How low can the lattice energy of rigid-ion MnTiO₃ be, over all crystal structures?

Ions are modelled as classical hard spheres with central point charges: Mn²⁺ of radius 0.85 Å, Ti⁴⁺ of radius 0.6 Å and O²⁻ of radius 1.4 Å. Two ions that don't overlap have the energy Z_i Z_j/r, with r in Å, so the unit is e²/(4πε₀ Å), about 14.4 eV. The radii only define a model, which needn't reproduce a real compound. Bound E₀, the infimum of the Ewald energy per formula unit over all periodic arrangements with the composition MnTiO₃, at any density and with any cell.

Bounds are rounded outwards (lower ones down, upper ones up), and the separate crystals' energies up. Gaps come from the printed bounds, as does the final percentage saved, which is rounded up.

Onsager spreads each charge over its ion's surface. By Newton's theorem no pair energy changes, and the total with the self-energies Z²/(2R) is a nonnegative field energy. So E₀ ≥ −(4/0.85 + 16/0.6 + 12/1.4)/2 ≈ −(4.7059 + 26.6667 + 8.5714)/2 ≥ −19.98. Shells of like sign may overlap, since that only lowers their repulsion. So the cations' shells can grow by δ if the anions' shrink by δ. The best δ solves 4/(0.85 + δ)² + 16/(0.6 + δ)² = 12/(1.4 − δ)², and δ = 0.51 gives E₀ ≥ −(4/1.36 + 16/1.11 + 12/0.89)/2 ≈ −(2.9412 + 14.4144 + 13.4831)/2 ≥ −15.42.

The contact distances are Mn–Mn 1.7, Mn–Ti 1.45, Mn–O 2.25, Ti–Ti 1.2, Ti–O 2, O–O 2.8, and the radius ratios are 0.61 and 0.43. Each structure type (or its antitype) below has its free parameters tuned within a range and is shrunk until ions touch. Only the nearest shells are listed.
type | O around Mn | O around Ti | touching, to 0.5% | volume (Å³) | E, at most
tilted perovskite (c/a = 2.49) | 3 at 2.25, 6 at 2.80 | 6 at 2.00, 6 at 4.04 | Mn–O, Ti–O, O–O | 58.5 | −12.609
ilmenite (c/a = 3.18) | 6 at 2.25, 3 at 3.50 | 3 at 2.00, 3 at 2.03 | Mn–O, Ti–O, O–O | 58.3 | −12.407
cubic perovskite | 12 at 2.83, 24 at 4.90 | 6 at 2.00, 24 at 4.47 | Ti–O | 64.0 | −12.377
BaNiO₃ (c/a = 0.81) | 12 at 2.90–2.93, 15 at 4.96–4.98 | 6 at 2.00, 6 at 3.89 | Ti–O, O–O | 68.7 | −11.542
The first is R-3c (hexagonal axes) with a = 5.464 and c/a = 2.485, Mn at (0, 0, 1/4), Ti at (0, 0, 0), O at (0.412, 0, 1/4). Separate crystals, MnO (rock salt type, −3.1067) + TiO₂ (rutile type, −9.5309), give −12.637, which is lower.
The tilted perovskite type lies 2.811 above the better smearing bound. No shells overlap in it, so all of that is field energy.

More generally, replace each pair energy by a smooth h_ij(r) that is no larger beyond contact. If the matrix of Fourier transforms ĥ_ij(k) is positive semidefinite, the sum of h over all pairs and self-pairs is a sum of squares over k, so E₀ ≥ −[h_MnMn(0) + h_TiTi(0) + 3h_OO(0)]/2. A semidefinite program takes h_ij as a Gaussian-smoothed pair energy plus a polynomial in r² times a Gaussian, and interval arithmetic verifies it. Its dual is the relaxed optimum, a set of neighbour shells (uncertified, and counted only above 0.02 neighbours) that no crystal need have. Gaps are relative to the best lattice energy found.
method | O touching Mn | O touching Ti | h_MnMn(0), h_TiTi(0), h_OO(0) | lower bound | gap | seconds (per Gaussian width)
ionic radii | – | – | 4.706, 26.667, 2.857 | −19.98 | 58% | –
shifted radii | – | – | 2.941, 14.414, 4.494 | −15.42 | 22% | –
degree 3 | 4.15 | 8.94 | 2.3892, 11.1254, 4.5341 | −13.559 | 7.3% | 0.5
degree 7 | 3.73 | 8.06 | 2.2895, 10.7236, 4.4625 | −13.201 | 4.5% | 0.8
degree 15 | 3.75 | 7.92 | 2.302, 10.777, 4.418 | −13.167 | 4.2% | 1.5
degree 23 | 3.74 | 7.92 | 2.302, 10.778, 4.417 | −13.166 | 4.2% | 2.5
So −13.166 ≤ E₀ ≤ −12.637.

nearest shells | relaxed optimum | tilted perovskite type
Mn around Mn | 3.19 at 3.77, 6.13 at 7.64 | 6 at 3.88, 6 at 5.46
Ti around Mn | 4.32 at 3.52, 9.02 at 5.68 | 6 at 3.35, 2 at 3.39
O around Mn | 3.74 at 2.25, 6.74 at 3.88 | 3 at 2.25, 6 at 2.80
Ti around Ti | 10.9 at 3.28, 1.04 at 3.99 | 6 at 3.88, 6 at 5.46
O around Ti | 7.92 at 2.00, 16.5 at 3.61 | 6 at 2.00, 6 at 4.04
O around O | 12.2 at 2.80, 10.8 at 4.20 | 4 at 2.80, 4 at 2.86
Without the hard cores between like charges, the bound falls to −13.79, and the optimum has O–O pairs at 2.35.

So forming MnTiO₃ from the separate crystals above can save at most 4.2% of their lattice energy.